Weighted cluster bounds for the attractive Hubbard model on a chain with four-rings and five sites per cell at n = 1

Spin-½ electrons move on an infinite one-dimensional lattice with sites A, B, C, D and E in each cell. Each cell's bonds, with the far end's cell offset in brackets, are of three types:
  α: A–E
  β: B–C, C–D, B–C(1), C–D(1)
  γ: B–E, E–D(1)
Coordination numbers are 1 for A, 3 for B, D and E, and 4 for C.

  H = −Σ_bonds t T_ij + Σ_sites (U/2) q_i²,

with T_ij = Σ_σ (c†_iσ c_jσ + h.c.) and q_i = n_i − 1. Here t = 1 and U = −1. There is n = 1 electron per site, and e is the ground-state energy per site. How well do clusters of 2 to 8 sites, and stars, bound e from below?

Bounds are rounded outwards (lower ones down, upper ones up), and levels are rounded down unless marked “about”. Unless stated otherwise, gaps and percentages come from the printed numbers.

Single bonds. Sharing each site's terms equally among its bonds writes H as a sum of two-site operators h.
  α, 1 per cell (1 = A, 2 = E): h = −T_12 − 0.5 q_1² − (1/6) q_2². With N = 0 to 4 electrons the lowest levels are −2/3, −1/3 − (1/6)√37 ≥ −1.3472, −1/3 − (1/3)√37 ≥ −2.3610, −1/3 − (1/6)√37 ≥ −1.3472 and −2/3.
  β, 4 per cell (1 = B, 2 = C): h = −T_12 − (1/6) q_1² − 0.125 q_2². The levels are −7/24, −7/48 − (1/48)√2305 ≥ −1.1461, −2.1512, −7/48 − (1/48)√2305 ≥ −1.1461 and −7/24.
  γ, 2 per cell (1 = B, 2 = E): h = −T_12 − (1/6)(q_1² + q_2²). The levels are −1/3, −7/6, −1/6 − (1/6)√145 ≥ −2.1736, −7/6 and −1/3.
The minima add, so e ≥ [−2.361 + 4 × (−2.1512) + 2 × (−2.1736)]/5 = −3.0626.

Stars. Give each site its own terms and half of each of its bonds. Its neighbours then enter through a single orbital 2, with hopping ½√(Σt²).
  A: Σt² = 1², so h = −0.5 T_12 − 0.5 q_1², with lowest level −0.25 − 0.25√17 ≥ −1.2808 at N = 2.
  B and D: Σt² = 3 × 1², so h = −√0.75 T_12 − 0.5 q_1², with lowest level −2 at N = 2.
  C: Σt² = 4 × 1², so h = −T_12 − 0.5 q_1², with lowest level −0.25 − 0.25√65 ≥ −2.2656 at N = 2.
  E: Σt² = 3 × 1², so h = −√0.75 T_12 − 0.5 q_1², with lowest level −2 at N = 2.
So e ≥ [−1.2808 + 2 × (−2.0000) − 2.2656 − 2.0000]/5 ≥ −1.9093.

Upper bounds come from trial states. Uncorrelated sites, filled at random so as to minimize just the on-site terms, have energy −0.5. A BCS state (on-site pair amplitudes up to 0.28) gives e ≤ −1.5457. Matrix-product states of bond dimension 16, 40 and 100 give e ≤ −1.5428, −1.5536 and −1.5584. A gap is the distance from a lower bound to −1.5584, relative to the energy −0.5 + 1.5584 = 1.0584 gained over the uncorrelated sites.

Anderson's clusters. Averaging a ground state over the lattice's symmetries keeps its energy and gives equivalent terms equal means. The equivalent sites are B ~ D. So if a cluster operator h has the same total coefficient, for each type of term, as one cell of H, then 5e = ⟨h⟩, which is at least the lowest level λ of h over all sectors of particle number and Sᶻ. Particle–hole symmetry makes a chemical potential unnecessary. A cluster's means refer to the lowest state of h, or to a mixture if there are several. Several clusters (I, II, …) may share h, and then their λ add. In equal sharing, each of them counts once for every symmetric copy that it has per cell. The table gives the lower bound on e when each total is shared equally, and when the shares are optimized. Sites are named by position, so B1 is site B of cell 1.
row | sites | shape | bonds | largest sector | equal weights | optimized | gap | seconds
(a) | A0 B0 E0; B0 C0 D1 | path; path | 1α 1γ; 2β | 9 | −2.3352 | −2.3273 | 73% | <0.1
(b) | A0 B0 E0; B0 C0 E0 | path; path | 1α 1γ; 1β 1γ | 9 | −2.4764 | −2.4211 | 82% | <0.1
(c) | A0 B0 C0 E0 | path | 1α 1β 1γ | 36 | −2.4206 | −2.4206 | 81% | <0.1
(d) | A0 B0 C0 E0 D1 | 4-ring, one dangling site | 1α 2β 2γ | 100 | −1.9237 | −1.9237 | 35% | <0.1
(e) | A0 B0 C0 E0 C1 D1 | three 4-rings, one dangling site | 1α 4β 2γ | 400 | −1.6335 | −1.6335 | 7.1% | 0.1
(f) | A0 B0 C0 D0 E0 C1 D1 | three 4-rings, two dangling sites | 1α 5β 2γ | 1225 | −1.7319 | −1.6279 | 6.6% | 0.8
(g) | A0 B0 E0 B1 C1 D1 E1 D2 | two 4-rings, one dangling site | 1α 4β 4γ | 4900 | −1.7615 | −1.7032 | 14% | 4
(h) | A0 B0 C0 E0 B1 C1 D1 D2 | three 4-rings, three dangling sites | 1α 6β 2γ | 4900 | −1.7043 | −1.6236 | 6.2% | 3
With equal weights (c), (f), (g) and (h) each lose to some smaller cluster. Optimized, (f) with 7 sites beats every equal-weight row.

Number the sites as listed, from 1. Row (a) has bonds α 13, γ 23 in I and β 12 23 in II. Its optimized weights round to
  h on I = −T_13 − 2 T_23 − 0.5 q_1² − q_2² − 0.5 q_3².
  h on II = −4(T_12 + T_23)/2 − 0.5 q_2².
With 0, 1, 2, … electrons the lowest levels are about −2.00, −3.55, −5.724, −5.36, −5.724, −3.55, −2.00 on I; −0.50, −3.09, −5.912, −5.912, −5.912, −3.09, −0.50 on II. The proved minima give e ≥ [−5.7240 − 5.9124]/5 ≥ −2.3273.

Row (h) has bonds α 14, β 23 26 37 56 67 68, γ 24 47. In its certificate, h is the sum over rows of the coefficient times the average of the operators.
operators | equal share | mean at equal shares (uncertified) | optimized coefficient, rounded
T_ij on β bonds, total −4:
  T_23, T_37 | 1/3 | 1.04 | −1.86
  T_26, T_67 | 1/3 | 0.53 | −2.01
  T_56, T_68 | 1/3 | 1.28 | −0.13
q_i² on B and D, total −1:
  q_2², q_7² | 1/2 | 0.66 | −1
  q_5², q_8² | 1/2 | 0.69 | 0
q_i² on C, total −0.5:
  q_3² | 1/2 | 0.58 | −0.19
  q_6² | 1/2 | 0.54 | −0.31
The terms that leave no choice add −T_14 − 2(T_24 + T_47)/2 − 0.5 q_1² − 0.5 q_4².
The levels are about −2.50, −4.55, −6.80, −7.25, −8.03, −8.06, −8.118, −8.118, −8.118, −8.118, −8.118, −8.06, −8.03, −7.25, −6.80, −4.55, −2.50. The proved minimum gives e ≥ −8.1180/5 = −1.6236. Equal weights let ⟨T_56⟩ exceed ⟨T_26⟩ by 0.75, and the optimum brings both to about 0.90.

Reweighting (h) gains 0.0807, or 55% of its gap at equal weights. By the unrounded bounds of separate runs, reweighting only T_ij gives 80% of that gain and only q_i² gives 2%.

The gap 0.0652 of (h) splits among the terms of H by the difference of their uncertified means:
term | coefficient per site | mean in the bound | in the best trial state | part of the gap
T_ij on α bonds | −0.2 | 1.7575 | 1.6879 | 0.0139
T_ij on β bonds | −0.8 | 0.8955 | 0.8062 | 0.0714
T_ij on γ bonds | −0.4 | 0.6055 | 0.6670 | −0.0246
q_i² on C | −0.1 | 0.5976 | 0.5551 | 0.0043
Three smaller terms, not listed, make up 0.0001. These approximate parts add up to 0.0651.

Result: −1.6236 ≤ e ≤ −1.5584, a gap of 6.2%. The lower bound comes from row (h), as worked above. The best mean-field energy found, −1.5457, is too high by 0.0127 to 0.0779.